Glauber dynamics of the hard-core gas on the body-centred cubic lattice

Every site of the body-centred cubic lattice (each site has 8 neighbours) has a particle (●) or none (○). A configuration's weight has a factor 0 per bond with both ends occupied and 1/5 per particle. At rate 1 each site is redrawn given the rest. Bound the generator's least nonzero decay rate Δ, for all large periodic systems whose sides are multiples of 6 cells.

All bounds and ranges are rounded outwards (lower limits down, upper ones up).

Dobrushin's bound. A one-site difference between two coupled copies heals at rate 1. It spreads to a neighbour no faster than its influence, the total variation by which it changes that neighbour's law. So Δ ≥ 1 − Σ influence. Throughout, outside neighbours are treated as independent, even if shared or adjacent, which only adds cases. A site's law, as one neighbour (the partner) changes, with one row for each value of its odds:
other neighbours | odds ●:○ without the partner | P(●) if the partner is ●, ○ | influence
●●●●●●● | 0:1 | 0, 0 | 0
○○○○○○○ | 1:5 | 0, 1/6 | 1/6
Here 1 − (8·1/6) is −1/3, so it fails.

Pairs. Minus the generator is a sum H of projectors hₓ = 1 − (conditional average over site x), which commute unless adjacent, so H² ≥ H + Σ{h,h′} over bonds. Also {h,h′} ≥ −c(h + h′), with c the two sites' maximal correlation given the rest. The largest distinct values:
their odds without each other | joint weights | c²
1:5, 1:5 | [[0,1], [1,5]] | 1²/(1·6·1·6) = 1/36
So the largest c equals the largest influence, and this gains nothing on Dobrushin.

Clusters. A semidefinite program shares the products in H² among the bonds and the connected sets of k sites, so that each set's Σb{h,h′} + Σah is ≥ 0 for every boundary. Then Δ ≥ 1 − Σa, summed over the sets that contain a site.
k | shapes | boundary cases | Δ ≥ (each a constant) | Δ ≥ (each a depends on the neighbours) | unknowns in the latter | seconds
2 | 1 | 2 | fails (≈ −0.33) | fails (≈ −0.33) | 1 | 0.02
3 | 1 | 7 | fails (≈ −0.22) | fails (≈ −0.22) | 5 | 0.1
4 | 3 | 23 | fails (≈ −0.13) | fails (≈ −0.13) | 14 | 0.2

Upper bound. Δ ≤ ⟨H²⟩/⟨H⟩ for any test function. Take Σεₓuₓ, with u = 1, 0 on ●, ○ and ε alternating in sign. With dₓ = hₓuₓ, the ratio is 1 + 2Σ_bonds Re(ε*ε′)⟨dd′⟩/Σ_sites |ε|²⟨d²⟩. Each average lies between its extremes over all boundary conditions of a surrounding patch:
patch | ⟨d²⟩ | ⟨dd′⟩ | Δ ≤
16 sites (0.2 s) | 0.037 to 0.139 | 0.0024 to 0.0199 | 0.862
20 sites (3 s) | 0.037 to 0.139 | 0.0024 to 0.0199 | 0.862
Per cell, the last is 1 + (−8·0.0024)/(0.139). So Δ ≤ 0.862, and none of these lower bounds is positive.